Ground state of a quantum tree with eight Dirichlet ends

The wires are AB, AD, BC, CE, CF, DG, FH, FI, GJ, HK, JL, LM, LN, AO, BO, DO, GO, HO, JO, MO, MO of length 1. On each, the Hamiltonian is −d²/dx². At an end marked O, ψ = 0. At the vertices A to N, ψ is continuous and its outgoing slopes add up to zero. Bound the lowest level λ₁.

Bounds are rounded outwards (lower ones down, upper ones up), and the tabulated energies are rounded up. Gaps come from the printed bounds.

The total length is 21, and cutting CE, FI, HK or LN would isolate a part from O, so rearrangement onto an interval with one free end gives λ₁ ≥ π²/1764 ≥ 0.00559.

The torsion function w solves −w″ = 1. Its vertex values, named after the vertices, obey Σ(own − neighbour's)/ℓ = Σℓ/2, summed over a vertex's wires, of lengths ℓ:

6A − 2B − 2D = 3
−2A + 6B − 2C = 3
−2B + 6C − 2E − 2F = 3
−2A + 6D − 2G = 3
−2C + 2E = 1
−2C + 6F − 2H − 2I = 3
−2D + 6G − 2J = 3
−2F + 6H − 2K = 3
−2F + 2I = 1
−2G + 6J − 2L = 3
−2H + 2K = 1
−2J + 6L − 2M − 2N = 3
−2L + 6M = 3
−2L + 2N = 1

So (A, B, C, D, E, F, G, H, I, J, K, L, M, N) = (99, 140, 249, 85, 273, 262, 84, 179, 286, 95, 203, 129, 67, 153)/48.

wire | ℓ | w, with x from the first end | maximum | ∫w | ∫w²
AB | 1 | 33/16 + 65x/48 − x²/2 | 35/12 at B | 2.573 | 6.682
AD | 1 | 33/16 + 5x/24 − x²/2 | 2.084 at x = 5/24 | 2 | 4.008
BC | 1 | 35/12 + 133x/48 − x²/2 | 83/16 at C | 4.135 | 17.533
CE | 1 | 83/16 + x − x²/2 | 91/16 at E | 265/48 | 30.502
CF | 1 | 83/16 + 37x/48 − x²/2 | 5.485 at x = 37/48 | 173/32 | 29.235
DG | 1 | 85/48 + 23x/48 − x²/2 | 1.886 at x = 23/48 | 59/32 | 3.401
FH | 1 | 131/24 − 59x/48 − x²/2 | 131/24 at F | 4.677 | 22.126
FI | 1 | 131/24 + x − x²/2 | 143/24 at I | 139/24 | 33.566
GJ | 1 | 7/4 + 35x/48 − x²/2 | 2.016 at x = 35/48 | 1.948 | 3.800
HK | 1 | 179/48 + x − x²/2 | 203/48 at K | 65/16 | 16.526
JL | 1 | 95/48 + 29x/24 − x²/2 | 43/16 at L | 29/12 | 5.883
LM | 1 | 43/16 − 19x/24 − x²/2 | 43/16 at L | 17/8 | 4.656
LN | 1 | 43/16 + x − x²/2 | 51/16 at N | 145/48 | 9.148
AO | 1 | 33/16 − 25x/16 − x²/2 | 33/16 at A | 1.115 | 1.598
BO | 1 | 35/12 − 29x/12 − x²/2 | 35/12 at B | 37/24 | 3.087
DO | 1 | 85/48 − 61x/48 − x²/2 | 85/48 at D | 31/32 | 1.201
GO | 1 | 7/4 − 5x/4 − x²/2 | 7/4 at G | 23/24 | 1.175
HO | 1 | 179/48 − 155x/48 − x²/2 | 179/48 at H | 1.948 | 4.955
JO | 1 | 95/48 − 71x/48 − x²/2 | 95/48 at J | 1.073 | 1.479
MO | 1 | 67/48 − 43x/48 − x²/2 | 67/48 at M | 25/32 | 0.774
MO | 1 | 67/48 − 43x/48 − x²/2 | 67/48 at M | 25/32 | 0.774

For a positive function, the least value of −w″/w is a lower bound (Barta), so λ₁ ≥ 1/max w ≥ 0.1678. As a trial state, w gives λ₁ ≤ ∫w/∫w² ≈ 54.688/202.11, at most 0.2706.

Grounding one more vertex (ψ = 0 there) gives a lowest level of at most λ₂. The new torsion function peaks at 11/2 for A, 9/2 for B, 3.159 for C, 267/46 for D, 4.015 for E, 3.169 for F, 59/10 for G, 4.020 for H, 97/26 for I, 5.933 for J, 4.857 for K, 5.945 for L, 5.954 for M and 5.952 for N. With C grounded it has A = 483/370, B = 173/185, D = 274/185, E = 1/2, F = 2, G = 303/185, H = 2, I = 5/2, J = 143/74, K = 5/2, L = 492/185, M = 513/370, N = 1169/370 and peaks at N, so Barta gives λ₂ ≥ 0.316.

With more digits, the energy of w is 54.6875/202.109 ≈ 0.27058, and its variance is 21/202.109 − 0.27058² ≈ 0.03069. Temple's bound is 0.27058 − 0.03069/(0.316 − 0.27058), which leaves nothing. Each further step solves −v″ = w and replaces w by v. The table gives its energy and variance, and Temple's bound both with λ₂ ≥ 0.316 and with λ₂ ≥ 0.479, which an exact count of levels proves.

step | upper | variance | lower, with 0.316 | with 0.479 | smaller gap/upper | time so far
1 | 0.2706 | 0.03069 | no bound | 0.1233 | 54% | <1 ms
2 | 0.23085 | 0.00267 | 0.1994 | 0.2200 | 4.7% | 4 ms
3 | 0.2235 | 0.000513 | 0.2179 | 0.2214 | 0.94% | 6 ms
4 | 0.22193 | 0.0001065 | 0.22079 | 0.22151 | 0.19% | 10 ms

With the bound on λ₂ at 2.16 times the last energy, this converges slowly. On a wire of length ℓ, a solution of energy k² is fixed by its end values, which allows an exact count. The number of levels below k² is Σ⌊kℓ/π⌋ plus the number of negative Gaussian pivots of the vertex matrix with diagonal Σ cot kℓ and off-diagonals −1/sin kℓ.

Here every kℓ is below π, so only the pivots count.

k | pivots, A to N | count
0.4706 | 5.90, 5.07, 4.94, 4.91, 0.976, 3.90, 4.90, 4.65, 0.383, 4.90, 0.0022, 4.15, 4.72, 0.503 | 0
0.4707 | 5.90, 5.07, 4.94, 4.91, 0.975, 3.90, 4.89, 4.65, 0.382, 4.90, 0.00023, −2.20, 8.10, 3.57 | 1

The count alone gives 0.221464 ≤ λ₁ ≤ 0.221559. The iteration's best lower bound is sharper, so in all 0.22151 ≤ λ₁ ≤ 0.221559.